Is the ground state in a magnetic field rotationally symmetric?

(a) A particle in the plane has H = −∇² − BL + B²r²/4 + v, with L its angular momentum, B = 3 and v = 4r⁴ − 2r². Let E(m) be its lowest energy with L = m. Without a field the ground state has m = 0. Prove or refute that it still has.
(b) As in (a), with B = 10.

(a) For ψ = rᵐe^(imθ)f(r) with m ≥ 0, f is a radial function in 2m + 2 dimensions with V = v + B²r²/4 − mB, and E(−m) = E(m) + 2mB.

For m = 0, V = 4r⁴ + r²/4. The state ψ = e^(−ar²/2) has ⟨rⁿ⁺²⟩/⟨rⁿ⟩ = (n + 2)/(2a), and kinetic energy a. So ⟨H⟩ = a + 8/a² + 1/(4a), which has a minimum near a = 2.55, and a = 5/2 gives E(0) ≤ 5/2 + 32/25 + 1/10 = 97/25 = 3.88.

For m = 1, V = 4r⁴ + r²/4 − 3. For real W(r), integrating ‖f′ + Wf‖² by parts gives H = A†A + U, with A = d/dr + W and U = V + div W − W², where div W = W′ + 3W/r (it is enough to treat f that vanish near r = 0). As A†A ≥ 0, E(1) ≥ inf U, and a number lies under U if the difference can be written with no negative term. With W = ar, U = 4r⁴ + (1/4 − a²)r² + 4a − 3, and inf U is largest near a = 2.55. For W = 5r/2,
  div W = 10 and W² = 25r²/4
  U = 4r⁴ − 6r² + 7
  U − 19/4 = 4r⁴ − 6r² + 9/4 = 4(r² − 3/4)² ≥ 0
so E(1) ≥ 19/4 = 4.75.

With the same W, each further unit of m adds 2W/r − B = 2 to U. So the bound holds for every m ≥ 1, and the claim is true here.

Uncertified, the levels for m = 0 to 2 are 3.824, 5.739 and 8.412. The proved E(1) − E(0) ≥ 4.75 − 3.88 = 0.87 is 45% of the numerical difference.

(b) For m = 0, V = 4r⁴ + 23r². The state ψ = e^(−ar²/2) has ⟨rⁿ⁺²⟩/⟨rⁿ⟩ = (n + 2)/(2a), and kinetic energy a. So ⟨H⟩ = a + 8/a² + 23/a, which has a minimum near a = 5.11, and a = 5 gives E(0) ≤ 5 + 8/25 + 23/5 = 248/25 = 9.92.

For m = 1, V = 4r⁴ + 23r² − 10. With W = br² + ar, U = (4 − b²)r⁴ − 2abr³ + (23 − a²)r² + 5br + 4a − 10, and inf U is largest near a = 5.00 and b = 0.268. For W = 3r²/10 + 5r,
  div W = 3r/2 + 20 and W² = 9r⁴/100 + 3r³ + 25r²
  U = 391r⁴/100 − 3r³ − 2r² + 3r/2 + 10
  U − 249/25 = 391r⁴/100 − 3r³ − 2r² + 3r/2 + 1/25 = (r − 3/4)²(391r²/100 + 1928r/675 + 16/225) + 47r³/5400 + 67r²/4800 ≥ 0
so E(1) ≥ 249/25 = 9.96.

With the same W, each further unit of m adds 2W/r − B = 3r/5 to U. So the bound holds for every m ≥ 1, and the claim is true here.

Uncertified, the levels for m = 0 to 2 are 9.9152, 10.1271 and 10.6138. The proved E(1) − E(0) ≥ 9.96 − 9.92 = 0.04 is 19% of the numerical difference.